Bounds from closed walks for the attractive Hubbard model on the chain at n = 1

Spin-½ electrons move on an infinite one-dimensional lattice. The bonds are j–(j+1). Each site has two bonds.

  H = −Σ_bonds t T_ij + Σ_sites U d_i,

with T_ij = Σ_σ (c†_iσ c_jσ + h.c.), n_i = n_i↑ + n_i↓ and d_i = n_i↑ n_i↓. Here t = 1 and U = −1. There is n = 1 electron per site, and e is the ground-state energy per site. What do closed walks prove about e and ⟨d⟩?

Bounds are rounded outwards (lower ones down, upper ones up), and quadrature weights so that they add up to 1. Gaps come from the printed bounds, as does the percentage after “at least”, which is rounded down.

The Langer–Mattis bound. The lattice is bipartite, so averaging over particle–hole conjugation makes every ⟨n_iσ⟩ = ½. Then b_iσ = (2n_i,−σ − 1)c_iσ has {b, b†} = 1 and ⟨{c, b†}⟩ = 0, so c and b obey Pauli's principle as two orbitals would. Since d = (c†b + b†c)/4 + n_σ/2, H is quadratic in them apart from U/4 per site, and a level ε of the hopping matrix gives the block [[ε, −0.125], [−0.125, 0]] for each spin. Filling the negative levels gives
  e ≥ −0.25 − avg √(ε² + 0.0625),
where avg is the mean over that matrix's spectrum. The Fermi sea in a staggered potential ±Δ, averaged over its sign, has ⟨d_i⟩ = ¼ + m_i², m_i being its staggered shift of ⟨n_i↑⟩. With |U|m² ≥ 2Δm − Δ²/|U|,
  e ≤ −0.25 + Δ² − avg √(ε² + Δ²).

The band is ε = −2 cos k. Let w count the walks of j steps to each site. Then Σw², averaged over the start, is M_2j = avg ε^2j.
  From the origin, by j:
    1: 1 on (−1), (1). Σw² = 2.
    2: 2 on (0); 1 on (−2), (2). Σw² = 6.
    3: 3 on (−1), (1); 1 on (−3), (3). Σw² = 20.
    4: 6 on (0); 4 on (−2), (2); 1 on (−4), (4). Σw² = 70.
    5: 10 on (−1), (1); 5 on (−3), (3); 1 on (−5), (5). Σw² = 252.
    6: 20 on (0); 15 on (−2), (2); 6 on (−4), (4); 1 on (−6), (6). Σw² = 924.
So M_2 = 2, M_4 = 6, M_6 = 20, M_8 = 70, M_10 = 252 and M_12 = 924.

In x = ε², the square root has negative even derivatives and positive odd ones. So Gauss's quadrature overestimates its mean, and Radau's, with an extra node at x = 0, underestimates it.
  One Gauss node, at M_2: e ≥ −0.25 − √(2 + 0.0625) ≥ −1.6862.
  One Radau node, at M_4/M_2 = 3 with weight M_2²/M_4 = 2/3, and Δ = 0.21: −0.25 + 0.0441 − (1/3) × 0.21 − (2/3)√(3 + 0.0441) gives e ≤ −1.4390.
More nodes are zeros of the orthogonal polynomials P_(j+1) = εP_j − a_j P_(j−1), with a_j = 2, 1, 1, 1, 1, 1. Each sum is of weight × square root, and its bound is certified from unrounded values.
  Gauss, to M_6: x² − 4x + 2 = 0 at 0.58579 and 3.41421; 0.50000 × 0.80516 + 0.50000 × 1.86459 ≈ 1.33488, so e ≥ −1.5849.
  Radau, to M_8, Δ = 0.14: x² − 5x + 5 = 0 at 1.38197 and 3.61803; 0.20000 × 0.14000 + 0.40000 × 1.18388 + 0.40000 × 1.90726 ≈ 1.26446, so e ≤ −1.4948.
  Gauss, to M_10: x³ − 6x² + 9x − 2 = 0 at 0.26795, 2.00000 and 3.73205; 0.33334 × 0.57485 + 0.33333 × 1.43614 + 0.33333 × 1.94796 ≈ 1.31964, so e ≥ −1.5697.
  Radau, to M_12, Δ = 0.11: x³ − 7x² + 14x − 7 = 0 at 0.75302, 2.44504 and 3.80194; 0.14286 × 0.11000 + 0.28572 × 0.87471 + 0.28571 × 1.56753 + 0.28571 × 1.95296 ≈ 1.27148, so e ≤ −1.5093.
Walks of 16 steps give −1.5654 ≤ e ≤ −1.5151, and of 24 steps give −1.5632 ≤ e ≤ −1.5196, and of 32 steps give −1.5628 ≤ e ≤ −1.5212, in <0.1 s. By Radau's rule the lower formula is at most −1.5625.

Anderson's bound instead spreads one cell of H − μN over equivalent terms of an operator h on the sites 0 1 2 3 4 5, numbered from 1, and takes its lowest level over all particle numbers. The best weights, at μ = −0.65, round to
  h = −0.17(T_12 + T_56)/2 − 0.5(T_23 + T_45)/2 − 0.33 T_34 − 0.04(d_1 + d_6)/2 − 0.33(d_2 + d_5)/2 − 0.63(d_3 + d_4)/2 + 0.07(n_1 + n_6)/2 + 0.22(n_2 + n_5)/2 + 0.36(n_3 + n_4)/2.
With 0, 1, 2, … electrons the lowest levels are about 0.00, −0.31, −0.72, −0.81, −0.949, −0.945, −0.950, −0.89, −0.85, −0.66, −0.51, −0.06, 0.30. The proved minimum gives e ≥ −0.9503 − 0.65 = −1.6003.
Below, U varies, and the best bounds' gap is relative to U/2 minus the upper bound.
U | Langer–Mattis | cluster | upper bound | gap
−0.25 | −1.3405 | −1.3969 | −1.3323 | 0.68%
−0.5 | −1.4105 | −1.4626 | −1.3951 | 1.3%
−1 | −1.5628 | −1.6003 | −1.5212 | 4.1%
−2 | −1.9029 | −1.9017 | −1.7825 | 15%
−4 | −2.6777 | −2.6117 | −2.4688 | 30%
The cluster is better at U = −2 and −4. At large |U| the two formulas tend to U/2 − 4/|U| and U/2 − 2/|U|.

At U = −1, a matrix-product state of bond dimension 100 improves the upper bound to −1.5401, so at least 45% of the gap between the two 32-step bounds lies on the upper side. Thus −1.5628 ≤ e ≤ −1.5401. The lower bound comes from walks of 32 steps, by a separate certificate that is not shown. Since e is concave in U with slope ⟨d⟩, the chord to U = −0.25 gives ⟨d⟩ ≥ (−1.3405 + 1.5401)/0.75 ≥ 0.266, and that to U = −4 gives ⟨d⟩ ≤ (−1.5401 + 2.6117)/3 ≤ 0.358. Uncertified, the 32-step lower bound's slope is 0.318, and the best trial state has 0.285.